Density-matrix conditions for the cation of maleimide in the Pariser–Parr–Pople model

The neutral parent is C₄H₃NO₂, with the SMILES O=C1C=CC(=O)N1. Its seven heavy atoms, numbered in that order, have one π orbital each, and the seven bonds are 1–2–3–4–5–6, 2–7 and 5–7. The Hamiltonian is H = −t Σ hᵢⱼ + Σ εᵢnᵢ + U Σ nᵢ↑nᵢ↓ + Σ Vᵢⱼ(nᵢ − zᵢ)(nⱼ − zⱼ), where hᵢⱼ = Σσ (c†ᵢσ cⱼσ + h.c.) hops along a bond. Here t = 2.4 eV and U = 11.26 eV. The site energy εᵢ is −4 eV on oxygens 1 and 6, −10 eV on nitrogen 7, and 0 elsewhere. The core charge zᵢ is 2 on atom 7, and 1 elsewhere. The geometry is idealized as flat, with bonds of 1.4 Å, regular rings and radial bonds from the rings. The last sum has each pair of atoms once. At r Å apart, Vᵢⱼ is Ohno's form U/√(1 + (Ur/14.4)²) rounded to 0.01 eV, which at the shortest distances gives 7.59 eV at 1.40 Å, 5.54 eV at 2.265 Å and 5.14 eV at 2.49 Å.

We bound E₀, the lowest energy of this finite lattice model with seven π electrons and any spin, by minimizing ⟨H⟩ under conditions that every two-electron density matrix obeys. The dual solutions are verified in interval arithmetic.

Bounds are rounded outwards (lower ones down, upper ones up). Gaps, gains and their percentages come from the printed numbers.

The Hückel levels are −11.184, −5.274, −5.089, −2.966, −0.426, 2.839 and 4.100 eV, so seven free electrons leave an open shell, with one in the orbital at −2.966 eV. The best determinant found gives E₀ ≤ −31.701 eV and a Lanczos vector of spin 1/2 over 1225 determinants gives E₀ ≤ −32.570 eV, a correlation energy of 0.869 eV.

Averaged over spin rotations and the symmetry (1↔6, 2↔5, 3↔4), the one- and two-electron density matrices have 353 distinct entries, which fix ⟨H⟩ and are tied by ⟨Σnᵢ⟩ = 7 and ⟨c†c(Σnᵢ − 7)⟩ = 0. Condition D asks for ⟨A†A⟩ ≥ 0 for every combination A of products cc, which gives blocks of 28 singlet and 21 triplet pairs. Alone, it lets all 21 electron pairs take the ground state of two electrons with the one-body terms divided by 6, after the products of charges are expanded. That energy is at least −10.8453 eV for a singlet and −10.8359 eV for a triplet, so E₀ ≥ 155.76 + 21×(−10.8453) = −71.9913 eV. This puts 3.86 electrons in one orbital.

Q does the same for c†c†, and G for c†c less a constant, with 49 charge and 49 spin operators. T1 and T2 ask for ⟨A†A + AA†⟩ ≥ 0 with A made of ccc or of c†cc, in which three-electron terms cancel; T2 has 343 spin-½ and 147 spin-3/2 operators. Symmetry splits the blocks further.

conditions | largest block | seconds | E₀ ≥ | gap/correlation energy
DQ | 16 | 0.2 | −42.480 | 1140%
DG | 25 | 0.6 | −33.133 | 65%
DQG | 25 | 0.7 | −32.900 | 38%
DQG + T1 | 56 | 1.5 | −32.705 | 16%
DQG + T2 terms within a bond | 25 | 0.8 | −32.900 | 38%
DQG + T2 terms on any two atoms | 67 | 1.3 | −32.843 | 31%
DQG + T1 + T2 | 172 | 12 | −32.643 | 8.4%
DQG at Sᶻ = ½, without the spin average | 49 | 6.2 | −32.761 | 22%

The optima found violate the missing conditions by these lowest eigenvalues, for A with a unit vector of coefficients over distinct products of spin orbitals.

optimum | Q (singlet, triplet) | G (charge, spin) | T1 (spin ½, 3/2) | T2 (spin ½, 3/2)
D | −2.4, −2.4 | −8.5, −9.6 | −2.5, −2.5 | −9.6, −9.6
DQ | imposed | −2.2, −1.0 | −0.50, −0.50 | −2.2, −1.4
DG | −0.18, −0.0068 | imposed | −0.18, −0.030 | −0.18, −0.038
DQG | imposed | imposed | −0.023, −0.026 | −0.033, −0.034
DQG + T1 | imposed | imposed | imposed | −0.0067, −0.011

A most violated T2 operator at the DQG optimum has 0%, 60% and 40% of its weight on one, two and three atoms. Of the 0.257 eV that T1 and T2 gain together, T1 alone brings 76% and T2 within bonds 0%. Taking one block out of DQG lowers its unrounded bound (in eV) by 8.396 for G's charge block, 0.238 for G's spin block, 0.226 for Q's singlets, 0.046 for D's triplets, 0.041 for D's singlets and 0.002 for Q's triplets. Some of the uncertified optimal moments compare with the symmetry-averaged trial state's as follows.

moment | DQ | DQG | all five | trial state
⟨n₁⟩ | 1.000 | 1.054 | 1.056 | 1.053
⟨n₂⟩ | 1.000 | 0.871 | 0.862 | 0.857
⟨n₃⟩ | 1.000 | 0.929 | 0.939 | 0.945
⟨n₇⟩ | 1.000 | 1.293 | 1.285 | 1.290
⟨n₁↑n₁↓⟩ | 0.000 | 0.142 | 0.151 | 0.151
⟨n₂↑n₂↓⟩ | 0.001 | 0.129 | 0.138 | 0.139
⟨n₃↑n₃↓⟩ | 0.025 | 0.138 | 0.153 | 0.160
⟨n₇↑n₇↓⟩ | 0.000 | 0.336 | 0.342 | 0.352
⟨h₁₂⟩ | 0.000 | 1.327 | 1.333 | 1.339
⟨h₂₃⟩ | 0.013 | 0.736 | 0.726 | 0.714
⟨h₂₇⟩ | 0.000 | 0.967 | 0.967 | 0.974
⟨h₃₄⟩ | 0.332 | 1.538 | 1.591 | 1.624
⟨S₁·S₂⟩ | 0.000 | −0.316 | −0.294 | −0.289
⟨S₂·S₃⟩ | −0.001 | −0.090 | −0.072 | −0.063
⟨S₂·S₇⟩ | 0.000 | −0.160 | −0.145 | −0.143
⟨S₃·S₄⟩ | −0.103 | −0.362 | −0.366 | −0.372
natural occupation 3 | 1.000 | 1.861 | 1.882 | 1.884
natural occupation 4 | 1.000 | 1.037 | 1.020 | 1.002
natural occupation 5 | 1.000 | 0.155 | 0.156 | 0.144

As the electron number N varies, the first three rungs give these lower bounds.

N | best determinant | trial spin | E₀ ≤ | DQ | DG | DQG | last gap/correlation energy
6 | −25.675 | 1 | −26.251 | −34.324 | −26.767 | −26.634 | 66%
7 | −31.701 | 1/2 | −32.570 | −42.480 | −33.133 | −32.900 | 38%
8 | −31.893 | 0 | −32.706 | −37.428 | −33.023 | −32.843 | 17%
9 | −24.989 | 1/2 | −25.383 | −27.431 | −25.922 | −25.564 | 46%
10 | −11.676 | 0 | −12.154 | −12.977 | −12.319 | −12.185 | 6.5%